Torsional levels of bromine nitrate

Let φ be the Br–O–N–O dihedral angle of bromine nitrate (SMILES O=[N+]([O-])OBr). In cm⁻¹, on 2π-periodic functions,

H = −(d/dφ)F(d/dφ) + V, F = 1.1 + 0.23 cos 2φ,
V = 1231 − 1198 cos 2φ − 33 cos 4φ.

V was fitted to MP2/def2-TZVPP energies along a relaxed scan (rms error 5 cm⁻¹), and F to the inverse reduced moment of inertia; the rounded numbers define H. Let E₀ < E₁ < … be the levels whose states are even in φ and have period π. Bound the ground level E₀ and the spacings above it, and find what they prove about the shape of bromine nitrate. All claims are about this model, not about experiment.

Bounds, including derived ones, the tabulated min U and any figure marked "at least" or "at most", are rounded outwards (lower ones down, upper ones up). Percentages come from the printed numbers.

Between 0° and 90°, V peaks at 90° (2396.0). The well at 0° has V = 0.000 and V″ = 5320.00, so its harmonic quantum is √(2·1.33000·5320.00) = 118.959 and its harmonic ground level 59.480.

For any S(φ), Barta's inequality with exp S gives E₀ ≥ min U, where U = V − (FS′)′ − FS′². A cosine series S makes U a polynomial in cos 2φ, whose minimum is checked by Sturm's theorem.

S = 10.96 cos 2φ gives U ≈ 966.732 − 1177.404 cos 2φ + 241.351 cos 4φ + 27.628 cos 6φ, with the minimum 57.893 at 6°.

S = 14.501 cos 2φ − 0.86732 cos 4φ gives a U with the minima 58.6888 at 0° and 58.6886 at 10°.

S = 16.175584 cos 2φ − 1.540304 cos 4φ + 0.113456 cos 6φ gives a U with the minima 58.708453 at 4° and 58.708521 at 14°.

cosines in S | best min U found | distance to the upper bound 58.709212, relative to the zero-point energy 58.7 | time
1 | 57.89 | 1.4% | 90 ms
2 | 58.688 | 0.036% | 100 ms
3 | 58.70845 | 0.0013% | 200 ms

Excited levels need another argument. Keep cos mφ for even m ≤ M. Within the omitted waves H ≥ 0.87m², and only the first 2 of them couple back, so a finite matrix bounds every level from below. That floor passes E₁ only from m ≈ √(290.1/0.87) = 18.3. The upper ends are Ritz values, and the results after this table use M = 40.

M | E₀ | E₁ | time
8 | [−214, 81] | [110, 571] | 4 ms
16 | [4, 59] | [61, 303] | 6 ms
24 | [58.70876, 58.70935] | [289.55, 290.11] | 9 ms
32 | [58.709211, 58.709212] | [290.074598, 290.074609] | 10 ms
40 | [58.709211, 58.709212] | [290.074605, 290.074606] | 10 ms

In this table Barta's bound with 3 cosines is passed at M = 24. The lowest harmonic level, 59.480, is too high by at least 0.77.

With E₁ in [290.074605, 290.074606], the spacing E₁ − E₀ is 231.36 to 231.37. The same truncation works in the other sectors, where the bounds are subtracted before rounding. Among sin mφ with even m, the lowest level is 116.78 to 116.79 above E₀. Among cos mφ with odd m, the lowest level is at most 1×10⁻⁹ above E₀. Among sin mφ with odd m, the lowest level is 116.78 to 116.79 above E₀. E₀ is about 2337.3 below the lowest peak, at 90°.

Gaps and ratios use the printed bounds unless stated. Intermediate decimals and uncertified values are each rounded from full precision, but the harmonic levels use the printed ones.